Two-sided bounds on the three lowest D levels of charges −1/2, −1, +4 with masses 10, 1, ∞

Particles 1, 2 and 3 have charges −1/2, −1, +4 and masses 10, 1, ∞, and move in continuous space. With ħ = 1,
H = p₁²/20 + p₂²/2 − 2/r₁ − 4/r₂ + 0.5/r₁₂,
where r₁ and r₂ are measured from particle 3.
The D sector has L = 2 and even parity. Its continuum starts at E∞ = −20, the 1s energy of the pair (1, 3). Enclose its lowest levels E₁ ≤ E₂ ≤ E₃, relative to the binding energies Bₖ = E∞ − Eₖ.

Bounds and the final ranges are rounded outwards (lower ends down, upper ends up). Gaps, shortfalls and percentages come from the printed numbers, unless stated otherwise.

Dropping the repulsion. Removing the positive term 0.5/r₁₂ lowers every level and leaves the hydrogenic energies −20/n₁² − 8/n₂², of which those with both particles above 1s lie in the continuum. So E₁ ≥ −20.8889 (1s3d), E₂ ≥ −20.5000 (1s4d), E₃ ≥ −20.3200 (1s5d) and E₄ ≥ −20.2223 (1s6d). Particle 1's orbital is named first. The radial functions begin 1s ∝ exp(−20r₁), 3d ∝ r₂² exp(−(4/3)r₂), 4d ∝ r₂²(1 − (1/3)r₂) exp(−r₂), 5d ∝ r₂²(1 − (8/15)r₂ + 0.0610r₂²) exp(−0.8r₂) and 6d ∝ r₂²(1 − (2/3)r₂ + (8/63)r₂² − 0.00705r₂³) exp(−(2/3)r₂).

Bazley's projection. Part of the repulsion can be put back: summed over the lowest j of these states, Cauchy–Schwarz gives 1/r₁₂ ≥ Σ |m⟩(D⁻¹)ₘₙ⟨n| with Dₘₙ = ⟨m|r₁₂|n⟩. For 1s3d, 1s4d, 1s5d and 1s6d,
D ≈ [2.63, −0.846, −0.332, −0.195; −0.846, 5.25, −1.54, −0.607; −0.332, −1.54, 8.63, −2.38; −0.195, −0.607, −2.38, 12.8],
0.5D⁻¹ ≈ [0.205, 0.0391, 0.0171, 0.00817; 0.0391, 0.110, 0.0239, 0.0102; 0.0171, 0.0239, 0.0667, 0.0138; 0.00817, 0.0102, 0.0138, 0.0422],
whose diagonal keeps 92%, 88%, 83% and 76% of their mean repulsions 0.222, 0.125, 0.0800 and 0.0556. Adding such a matrix, unrounded, to the j energies and diagonalizing gives the bounds below, for some of the j tried. States left out keep their energies, and are named in brackets where they set a bound.
j | up to | E₁ ≥ | E₂ ≥ | E₃ ≥ | E₄ ≥
1 | 1s3d | −20.6985 | −20.5000 (1s4d) | −20.3200 (1s5d) | −20.2223 (1s6d)
2 | 1s4d | −20.6917 | −20.3960 | −20.3200 (1s5d) | −20.2223 (1s6d)
3 | 1s5d | −20.6897 | −20.3918 | −20.2538 | −20.2223 (1s6d)
4 | 1s6d | −20.6888 | −20.3904 | −20.2514 | −20.1759
5 | 1s7d | −20.6883 | −20.3897 | −20.2506 | −20.1747
15 | 1s17d | −20.6873 | −20.3884 | −20.2492 | −20.1732

Temple and Lehmann. Take the bound on E₄ as ρ = −20.1732. No level lies between E₃ and ρ, so (H − E₃)(H + 20.1732) ≥ 0. Any ψ with ⟨H⟩ < −20.1732 and variance σ² then gives E₃ ≥ ⟨H⟩ − σ²/(−20.1732 − ⟨H⟩). Temple's bound uses the third Rayleigh–Ritz function, and Lehmann's the function that maximizes the right-hand side, among
ψ = [w₂²P(Ω) + w₁w₂P(Ω − 2) + w₁²P(Ω − 4)] exp(−20r₁ − 0.7r₂) + [w₂²P(Ω − 1) + w₁w₂P(Ω − 2)] exp(−20r₁ − 2.7r₂) + [w₂²P(Ω − 2) + w₁w₂P(Ω − 3)] exp(−20r₁ − 10r₂),
where wⱼ = xⱼ + iyⱼ, and each P(n) is any polynomial of degree n in r₁, r₂, r₁₂ (absent for n < 0). For φ = w₂² exp(−20r₁ − 0.7r₂), with θᵢ the angle at particle i,
Hφ/φ ≈ −20.245 − 1.9/r₂ + 0.5/r₁₂,
[H, r₁₂]φ/φ ≈ −3.1/r₁₂ + 2 cos θ₁ + 0.7 cos θ₂ + 2w₁/(w₂r₁₂),
so a factor 1 + (5/11)r₁₂ cancels φ's pole at r₁₂ = 0. The table gives the Ritz upper bound, that function's variance, the two lower bounds, and the gap from Lehmann to Ritz.
Ω | terms | Ritz | σ² | Temple | Lehmann | gap/B₃ | seconds
1 | 5 | −19.15 | 3.59 | – | – | – | 0.01
2 | 17 | −20.2450005 | 4.35e-6 | −20.245062 | −20.245051 | 2.1e-4 | 0.06
3 | 43 | −20.2450006 | 3.31e-7 | −20.2450053 | −20.2450043 | 1.5e-5 | 0.2
4 | 90 | −20.24500065 | 6.45e-8 | −20.24500155 | −20.24500128 | 2.6e-6 | 0.4
5 | 165 | −20.24500065 | 3.11e-8 | −20.24500109 | −20.24500095 | 1.2e-6 | 1
6 | 275 | −20.24500065 | 2.92e-8 | −20.24500106 | −20.24500091 | 1.1e-6 | 4
Up to Ω = 1 the Ritz value exceeds −20.1732, so no lower bound is given. Interval arithmetic certifies −20.24500091 ≤ E₃ ≤ −20.24500065, and the upper bound gives the scale B₃ ≈ 0.2450.

A certificate of 10 terms:
ψ = (1 − 0.4667r₂ + 0.04667r₂²) w₂² exp(−20r₁ − 0.7r₂) + (−0.05007r₂ + 0.05052r₁₂ − 0.4066r₁r₂ + 0.4061r₁r₁₂) w₂² exp(−20r₁ − 2.7r₂) + (−0.02468 − 0.1036r₁ + 0.02134r₁₂) w₁w₂ exp(−20r₁ − 2.7r₂)
has ⟨H⟩ ≈ −20.2450006 and σ² ≈ 7.59e-7. Subtracting 7.59e-7/0.0718006 gives E₃ ≥ −20.245012, which is 4.6e-5 B₃ short of the upper bound. Refitting without each term in turn, with unrounded coefficients, multiplies the shortfall by 10000, 12000, 13000, 2.2, 3.4, 2.9, 2.9, 1.5, 1.2, 1.4.

What mattered for E₃. With the space at Ω = 4 restricted in one way at a time, the unrounded bounds lie this far from the unrounded Ritz value at Ω = 6, in units of B₃:
restriction | terms | Ritz above | Lehmann below
full space | 90 | 1.8e-9 | 2.5e-6
without exp(−20r₁ − 2.7r₂) | 60 | 9.0e-7 | 3.2e-4
without exp(−20r₁ − 10r₂) | 76 | 4.5e-9 | 5.4e-6
no r₁₂ in P | 47 | 1.4e-6 | 4.7e-4
even powers of r₁₂ in P | 60 | 6.2e-8 | 4.8e-5
P linear in r₁₂ | 73 | 3.7e-9 | 4.7e-6
P quadratic in r₁₂ | 85 | 1.8e-9 | 2.5e-6
only the factor w₂² | 65 | 1.3e-7 | 4.6e-5
exact cusps for each factor and exponential | 60 | 1.8e-4 | 0.0041

Level 2. The lower bound on E₃, rounded down, now serves as ρ = −20.246, with
ψ = [w₂²P(Ω) + w₁w₂P(Ω − 2) + w₁²P(Ω − 4)] exp(−20r₁ − 0.88r₂) + [w₂²P(Ω − 1) + w₁w₂P(Ω − 2)] exp(−20r₁ − 3r₂) + [w₂²P(Ω − 2) + w₁w₂P(Ω − 3)] exp(−20r₁ − 10r₂). Its first term has Hφ/φ ≈ −20.3872 − 1.36/r₂ + 0.5/r₁₂.
Ω | terms | Ritz | σ² | Temple | Lehmann | gap/B₂ | seconds
1 | 5 | −20.38279 | 3.89e-5 | −20.38308 | −20.38302 | 6.0e-4 | 0.02
2 | 17 | −20.3828135 | 7.46e-6 | −20.382869 | −20.382858 | 1.2e-4 | 0.07
3 | 43 | −20.3828137 | 4.58e-7 | −20.3828171 | −20.3828164 | 7.1e-6 | 0.2
4 | 90 | −20.38281371 | 8.66e-8 | −20.38281435 | −20.38281416 | 1.2e-6 | 0.5
5 | 165 | −20.38281371 | 4.94e-8 | −20.38281408 | −20.38281396 | 6.5e-7 | 2
6 | 275 | −20.38281371 | 4.52e-8 | −20.38281405 | −20.38281393 | 5.7e-7 | 5
So −20.38281393 ≤ E₂ ≤ −20.38281371, and the upper bound gives the scale B₂ ≈ 0.3828.

A certificate of 9 terms:
ψ = (1 − 0.2863r₂ − 0.001551r₂² + 0.00000001862r₁r₂r₁₂) w₂² exp(−20r₁ − 0.88r₂) + (−0.07356r₂ + 0.07638r₁₂ − 0.532r₁r₂ + 0.5308r₁r₁₂) w₂² exp(−20r₁ − 3r₂) + (−0.1847r₁) w₁w₂ exp(−20r₁ − 3r₂)
has ⟨H⟩ ≈ −20.3828136 and σ² ≈ 1.78e-6. Subtracting 1.78e-6/0.1368136 gives E₂ ≥ −20.382827, which is 3.5e-5 B₂ short of the upper bound. Refitted without each term in turn, the shortfall grows by factors of 1400, 480, 2.2, 1.0, 2.1, 4.0, 2.4, 2.4, 1.5.

Lehmann's bound on E₂ at Ω = 4, with other proved values of ρ, each rounded down, and its shortfall from the upper bound −20.38281371:
level that ρ bounds, and how | ρ | E₂ ≥ | shortfall/B₂
E₃, no repulsion | −20.32 | −20.38281469 | 2.6e-6
E₃, Bazley, j = 15 | −20.25 | −20.38281418 | 1.2e-6
E₃, as above | −20.246 | −20.38281416 | 1.2e-6
Lehmann's method can also skip a level. Bazley gives E₄ ≥ −20.174, and if (H − E)(H + 20.174) is negative on a two-dimensional space, then two levels lie in between, so E₂ > E. At Ω = 4 that gives E₂ ≥ −20.38281401, and cuts the shortfall from 1.2e-6 to 7.8e-7 B₂.
Taking E∞ for ρ, as if no level lay between, would return −20.16, which exceeds the upper bound and is false.

Level 1. The lower bound on E₂, rounded down, now serves as ρ = −20.383, with
ψ = [w₂²P(Ω) + w₁w₂P(Ω − 2) + w₁²P(Ω − 4)] exp(−20r₁ − 1.5r₂) + [w₂²P(Ω − 1) + w₁w₂P(Ω − 2)] exp(−20r₁ − 4.4r₂) + [w₂²P(Ω − 2) + w₁w₂P(Ω − 3)] exp(−20r₁ − 13r₂). Its first term has Hφ/φ ≈ −21.125 + 0.5/r₂ + 0.5/r₁₂.
Ω | terms | Ritz | σ² | Temple | Lehmann | gap/B₁ | seconds
0 | 1 | −20.62 | 0.0501 | −20.84 | −20.84 | 0.32 | 0.01
1 | 5 | −20.6772 | 0.00808 | −20.705 | −20.6831 | 0.0087 | 0.02
2 | 17 | −20.68044 | 8.32e-4 | −20.6833 | −20.68062 | 2.6e-4 | 0.08
3 | 43 | −20.6805559 | 3.15e-5 | −20.68067 | −20.6805600 | 6.0e-6 | 0.2
4 | 90 | −20.68055812 | 7.32e-7 | −20.6805606 | −20.68055839 | 4.0e-7 | 0.7
5 | 165 | −20.68055815 | 7.45e-8 | −20.68055841 | −20.68055830 | 2.2e-7 | 2
At Ω = 2, by the unrounded values, Lehmann gives up about 4.3e-4 in ⟨H⟩ to cut σ² from 8.32e-4 to 1.78e-4. So −20.68055830 ≤ E₁ ≤ −20.68055815, and the upper bound gives the scale B₁ ≈ 0.6806.

A certificate of 8 terms:
ψ = (1 + 0.49r₂ + 0.005r₁₂ − 0.072r₁r₂ + 0.072r₁r₁₂ + 0.018r₂³) w₂² exp(−20r₁ − 1.5r₂) + (0.074 + 0.25r₁₂) w₂² exp(−20r₁ − 4.4r₂)
has ⟨H⟩ ≈ −20.6805388 and σ² ≈ 1.45e-5. Subtracting 1.45e-5/0.2975388 gives E₁ ≥ −20.680588, which is 4.4e-5 B₁ short of the upper bound. Refitted without each term in turn, the shortfall grows by factors of 860, 290, 1.4, 1.9, 1.9, 60, 2.8, 3.4.

Uncertified moments of three trial functions for E₁, where a cusp is the mean logarithmic slope of ψ at contact:
function | Ritz, Ω = 2 | Lehmann, Ω = 2 | Ritz, Ω = 5
⟨r₁⟩ | 0.07500 | 0.07500 | 0.07500
⟨r₂⟩ | 2.988 | 2.917 | 3.000
⟨r₁₂⟩ | 2.989 | 2.919 | 3.001
⟨1/r₁₂⟩ | 0.3896 | 0.3975 | 0.3889
cusp in r₁ (Kato's value: −20) | −20.00 | −20.00 | −20.00

Bazley's slack. At j = 15, with an eigenvector of about 0.990 1s3d − 0.13 1s4d − 0.037 1s5d − 0.018 1s6d + …, the bound E₁ ≥ −20.6873 falls short of the best upper bound by 0.0099 B₁. By the unrounded bounds, adding the single state 2p2p recovers 0.27% of the shortfall, 2p3p 0.094% and 3p2p 0.039%. Adding 2s3d, 3d2s or 3s3d recovers under 0.001%. These gains needn't add, and these states together recover 0.35%.

What follows. Far out, particle 2 feels −3.5/r, so B = 6.125/ν² defines an effective quantum number ν. The last 3 columns show how far each lower bound falls short of the best upper one, divided by that level's scale.
k | Bₖ | ν | no repulsion | Bazley | Lehmann
1 | 0.68055815 to 0.68055830 | 2.999993 to 2.999995 | 0.31 | 0.0099 | 2.2e-7
2 | 0.38281371 to 0.38281393 | 3.999992 to 3.999994 | 0.31 | 0.015 | 5.7e-7
3 | 0.24500065 to 0.24500091 | 4.999990 to 4.999994 | 0.31 | 0.017 | 1.1e-6